Bounds on the spin states of an octahedral d⁷ complex

The cluster has seven orbitals and 11 electrons, with model parameters in eV:
- ion A: orbitals xz, yz, xy, z² and x²−y² at ε = −40.8, with z² and x²−y² raised by 2; U = 8, J = 0.8
- ligand L: orbitals z² and x²−y² at ε = 0; no interaction
Each atom has Σ εᵢnᵢ + U Σ nᵢ↑nᵢ↓, plus Kanamori's (U − 5J/2)nᵢnⱼ − 2J Sᵢ·Sⱼ + J(c†ᵢ↑c†ᵢ↓cⱼ↓cⱼ↑ + h.c.) for each pair of its orbitals. The hopping −t Σσ (c†ᵢσ cⱼσ + h.c.) has t = 1.7 for A(z²)–L(z²) and A(x²−y²)–L(x²−y²). Ligand orbitals are named after the d orbitals whose symmetry they share.

E(S) is this finite model's lowest energy with total spin S, measured from −152.8 eV, the rounded minimum without hopping. Which spin is lowest, and how much of the Hilbert space does a proof need?

Bounds are rounded outwards (lower ones down, upper ones up, after a tiny safety margin that can shift even round values). Unless stated otherwise, differences and percentages come from the printed numbers, and those marked ≤ are rounded up.

Write n(s) for an atom with n electrons and spin s. The atomic multiplets used below are
- A: 7(3/2) at −152.8; 7(1/2) at −151.924, −148.4 and −145.676; 8(1) at −148.8 and −146.8; 8(0) at −147.2, −146.298, −143.2 and −140.102; 9(1/2) at −137.2 and −135.2; 10(0) at −120
- L: 0 for any filling

Sort the states of spin S into classes by the multiplet on each atom. If a state's parts have lengths xₖ, then ⟨H⟩ ≥ Σ fₖxₖ² − 2Σ τₖₗxₖxₗ, where fₖ is class k's atomic energy and τₖₗ, for l < k, is the norm of the hopping between two classes. So this comparison matrix's lowest eigenvalue bounds E(S) from below. H also conserves the parity of the electron count in each of {A(z²), L(z²)}, {A(x²−y²), L(x²−y²)}, A(xz), A(yz) and A(xy), so each parity sector can have its own matrix, and E(S) is at least the least of their bounds. Numerically a lowest state lies in (even, odd, even, even, even) for S = 1/2 and (odd, odd, odd, even, even) for S = 3/2. There the matrix has 11 classes for S = 1/2 and three classes for S = 3/2.

class | A L | f | τ to earlier rows, S = 1/2 | τ to earlier rows, S = 3/2 | x² at the bound, S = 3/2 | true weight
1 | 7(3/2) 4(0) | 0 | no such state | – | 0.880 | 0.880
2 | 7(1/2) 4(0) | 0.876 | – | no such state | – | –
3 | 8(1) 3(1/2) | 4 | 2.03 to 2 | no such state | – | –
4 | 7(1/2) 4(0) | 4.4 | – | no such state | – | –
5 | 8(0) 3(1/2) | 5.6 | 1.66 to 2 | no such state | – | –
6 | 8(1) 3(1/2) | 6 | no such state | 2.40 to 1 | 0.118 | 0.118
7 | 8(0) 3(1/2) | 6.502 | 1.23 to 2 | no such state | – | –
8 | 7(1/2) 4(0) | 7.124 | 0.474 to 3, 0.387 to 5, 0.298 to 7 | no such state | – | –
9 | 8(0) 3(1/2) | 9.6 | 1.70 to 4 | no such state | – | –
10 | 8(0) 3(1/2) | 12.698 | 0.0282 to 2, 1.65 to 8 | no such state | – | –
11 | 9(1/2) 2(0) | 15.6 | 2.55 to 3, 1.70 to 5, 1.39 to 7, 0.494 to 10 | no such state | – | –
12 | 9(1/2) 2(1) | 15.6 | 0.850 to 3, 2.08 to 5, 1.39 to 7, 0.494 to 10 | no such state | – | –
13 | 9(1/2) 2(1) | 17.6 | no such state | 2.40 to 6 | 0.002 | 0.002
14 | 10(0) 1(1/2) | 32.8 | 2.08 to 11, 2.08 to 12 | no such state | – | –

With their entries unrounded, the matrices' lowest eigenvalues are at least −0.9205 and −0.8802. Next, keep all states below a cut in f. Alone they give an upper bound. Keeping their coupling to the rest, whose own block is replaced by floors from its comparison matrix, gives a lower bound. For S = 3/2 the cuts keep 3, 9, 12, 30 and 32 of 35 states. The last row is a verified diagonalization, and the others took 0.2 s in all.

method | E(1/2) | E(3/2)
classes by charge alone | ≥ −1.098 | ≥ −1.193
classes by multiplet | ≥ −0.921 | ≥ −0.881
classes by multiplet and parity | ≥ −0.921 | ≥ −0.881
cut at 1 eV | [−0.921, 0.876] | [−0.881, 0.001]
cut at 3 eV | [−0.921, 0.876] | [−0.881, 0.001]
cut at 6 eV | [−0.921, −0.489] | [−0.881, 0.001]
cut at 10 eV | [−0.872, −0.663] | [−0.881, −0.844]
cut at 16 eV | [−0.834, −0.830] | [−0.881, −0.844]
all states | [−0.8336, −0.8335] | [−0.8802, −0.8801]

For S = 3/2 the multiplet bound in the sector shown is tight to 10⁻⁶ eV before rounding. The ground state is a quartet, and the doublet is 46.5 to 46.7 meV higher. Given its upper bound, the rows down to the cut at 10 eV already exclude the other spin shown. Comparing the bounds by multiplet and parity with each other would wrongly favour S = 1/2.

With every hopping scaled, the bound by multiplet and parity and a numerical eigenvector give these brackets.

factor | E(1/2) | E(3/2) | width/|E(3/2)|
0.25 | [0.74286, 0.74356] | [−0.05982, −0.05981] | ≤0.02%
0.5 | [0.3672, 0.3764] | [−0.23482, −0.23481] | ≤0.01%
1.5 | [−2.679, −2.417] | [−1.81905, −1.81904] | ≤0.01%
2 | [−4.732, −4.223] | [−2.95333, −2.95332] | ≤0.01%